Testing the harmonic approximation for a hindered plane rotor

(a) A plane rotor has H = −d²/dθ² + V with V = (1/4) cos 2θ − cos 4θ, on 2π-periodic functions and in units of its rotational constant. E₀ is its lowest energy. Let C be the estimate of E₀ from the harmonic approximation at the minimum of V. Prove or refute the claim E₀ ≥ C.
(b) As in (a), with V = cos 2θ − cos 4θ.
(c) As in (a), with V = 9 cos 2θ − cos 4θ.

Bounds are rounded outwards (lower ones down, upper ones up), and in the proof C is rounded towards E₀. Gaps and percentages come from the rounded numbers as printed.

(a) The ground state has no node, so work among states even in θ. With c = cos θ ∈ [−1, 1], V = −8c⁴ + 17c²/2 − 5/4.

V has its least value −5/4 at c = 0, where its second derivative in θ is 17. So C = −5/4 + √(17/2) = √34/2 − 5/4 > 1.665.

Take ψ = 1 − c²/3, so that ψ′ = (2c/3) sin θ. Averaging over the normalized measure, ⟨cⁿ⁺²⟩/⟨cⁿ⟩ = (n + 1)/(n + 2) and odd moments vanish, so ⟨c²⟩ = 1/2, ⟨c⁴⟩ = 3/8, ⟨c⁶⟩ = 5/16 and ⟨c⁸⟩ = 35/128. Then
  norm = ⟨c⁴/9 − 2c²/3 + 1⟩ = 1/24 − 1/3 + 1 = 17/24
  kinetic = ⟨−4c⁴/9 + 4c²/9⟩ = −1/6 + 2/9 = 1/18
  potential = ⟨−8c⁸/9 + 113c⁶/18 − 497c⁴/36 + 28c²/3 − 5/4⟩ = −35/144 + 565/288 − 497/96 + 14/3 − 5/4 = −1/24
and E₀ ≤ (1/18 − 1/24)/(17/24) = 1/51 < 0.020. That is less than C, so the claim is false.

A valid lower bound. For real W(θ), integrating ‖ψ′ + Wψ‖² by parts gives H = A†A + U, with A = d/dθ + W and U = V + W′ − W². As A†A ≥ 0, E₀ ≥ inf U, and a number lies under U if the difference can be written with no negative term. With W = (bc³ + ac) sin θ, U = b²c⁸ + (2ab − b²)c⁶ + (a² − 2ab + 4b − 8)c⁴ + (−a² + 2a − 3b + 17/2)c² − a − 5/4, and inf U is largest near a = −1.28 and b = 1.94. For W = (29c³/15 − 19c/15) sin θ,
  W′ = 116c⁴/15 − 25c²/3 + 19/15 and W² = −841c⁸/225 + 1943c⁶/225 − 1463c⁴/225 + 361c²/225
  U = 841c⁸/225 − 1943c⁶/225 + 1403c⁴/225 − 647c²/450 + 1/60
  U + 9/100 = (841/225)(c⁴ − 67c²/58 + 1/6)² + c⁴/540 + c²/675 + 23/8100 ≥ 0
so E₀ ≥ −9/100 = −0.09.

So −0.090 ≤ E₀ ≤ 0.020, a gap of 9.1% of the zero-point energy (1.21). Numerically (uncertified) E₀ ≈ −0.0406. On the same scale the lower bound misses it by 4.1%, and the upper by 5.0%. C ≈ 1.6655 lies above the numerical E₀ by 141% of that scale.

(b) With c = cos θ ∈ [−1, 1], V = −8c⁴ + 10c² − 2.

V has its least value −2 at c = 0, where its second derivative in θ is 20. So C = −2 + √10 > 1.162.

Take ψ = 1 − c²/2, so that ψ′ = c sin θ. Averaging over the normalized measure, ⟨cⁿ⁺²⟩/⟨cⁿ⟩ = (n + 1)/(n + 2) and odd moments vanish, so ⟨c²⟩ = 1/2, ⟨c⁴⟩ = 3/8, ⟨c⁶⟩ = 5/16 and ⟨c⁸⟩ = 35/128. Then
  norm = ⟨c⁴/4 − c² + 1⟩ = 3/32 − 1/2 + 1 = 19/32
  kinetic = ⟨−c⁴ + c²⟩ = −3/8 + 1/2 = 1/8
  potential = ⟨−2c⁸ + 21c⁶/2 − 37c⁴/2 + 12c² − 2⟩ = −35/64 + 105/32 − 111/16 + 6 − 2 = −13/64
and E₀ ≤ (1/8 − 13/64)/(19/32) = −5/38 < −0.131. That is less than C, so the claim is false.

A valid lower bound. With W = (bc³ + ac) sin θ, U = b²c⁸ + (2ab − b²)c⁶ + (a² − 2ab + 4b − 8)c⁴ + (−a² + 2a − 3b + 10)c² − a − 2, and inf U is largest near a = −1.83 and b = 1.55. For W = (3c³/2 − 7c/4) sin θ,
  W′ = 6c⁴ − 8c² + 7/4 and W² = −9c⁸/4 + 15c⁶/2 − 133c⁴/16 + 49c²/16
  U = 9c⁸/4 − 15c⁶/2 + 101c⁴/16 − 17c²/16 − 1/4
  U + 151/500 = (c² − 1/10)²[(1 − c²)(24/5 − 9c²/4) + 1/25] + (1/25)(c² − 3/10)² ≥ 0
so E₀ ≥ −151/500 = −0.302.

So −0.302 ≤ E₀ ≤ −0.131, a gap of 9.4% of the zero-point energy (1.82). Numerically (uncertified) E₀ ≈ −0.1765. On the same scale the lower bound misses it by 6.9%, and the upper by 2.5%. C ≈ 1.1623 lies above the numerical E₀ by 74% of that scale.

(c) With c = cos θ ∈ [−1, 1], V = −8c⁴ + 26c² − 10.

V has its least value −10 at c = 0, where its second derivative in θ is 52. So C = −10 + √26 > −4.901.

Take ψ = 1 − 9c²/5 + 4c⁴/5, so that ψ′ = (18c/5 − 16c³/5) sin θ. Averaging over the normalized measure, ⟨cⁿ⁺²⟩/⟨cⁿ⟩ = (n + 1)/(n + 2) and odd moments vanish, so ⟨c²⟩ = 1/2, ⟨c⁴⟩ = 3/8, ⟨c⁶⟩ = 5/16, ⟨c⁸⟩ = 35/128, ⟨c¹⁰⟩ = 63/256 and ⟨c¹²⟩ = 231/1024. Then
  norm = ⟨16c⁸/25 − 72c⁶/25 + 121c⁴/25 − 18c²/5 + 1⟩ = 7/40 − 9/10 + 363/200 − 9/5 + 1 = 29/100
  kinetic = ⟨−256c⁸/25 + 832c⁶/25 − 36c⁴ + 324c²/25⟩ = −14/5 + 52/5 − 27/2 + 162/25 = 29/50
  potential = ⟨−128c¹²/25 + 992c¹⁰/25 − 120c⁸ + 4586c⁶/25 − 150c⁴ + 62c² − 10⟩ = −231/200 + 1953/200 − 525/16 + 2293/40 − 225/4 + 31 − 10 = −851/400
and E₀ ≤ (29/50 − 851/400)/(29/100) = −619/116 < −5.336. That is less than C, so the claim is false.

A valid lower bound. With W = (bc³ + ac) sin θ, U = b²c⁸ + (2ab − b²)c⁶ + (a² − 2ab + 4b − 8)c⁴ + (−a² + 2a − 3b + 26)c² − a − 10, and inf U is largest near a = −4.52 and b = −1.44. For W = (−29c³/20 − 113c/25) sin θ,
  W′ = −29c⁴/5 − 469c²/100 + 113/25 and W² = −841c⁸/400 − 22011c⁶/2000 − 9153c⁴/1250 + 12769c²/625
  U = 841c⁸/400 + 22011c⁶/2000 − 8097c⁴/1250 + 2199c²/2500 − 137/25
  U + 11/2 = c²(c² − 3/10)²(841c²/400 + 12267/1000) + (5547/8000)(c² − 1/6)² + 1339c²/200000 + 71/96000 ≥ 0
so E₀ ≥ −11/2 = −5.5.

So −5.500 ≤ E₀ ≤ −5.336, a gap of 3.6% of the zero-point energy (4.60). Numerically (uncertified) E₀ ≈ −5.4007. On the same scale the lower bound misses it by 2.2%, and the upper by 1.4%. C ≈ −4.9010 lies above the numerical E₀ by 11% of that scale.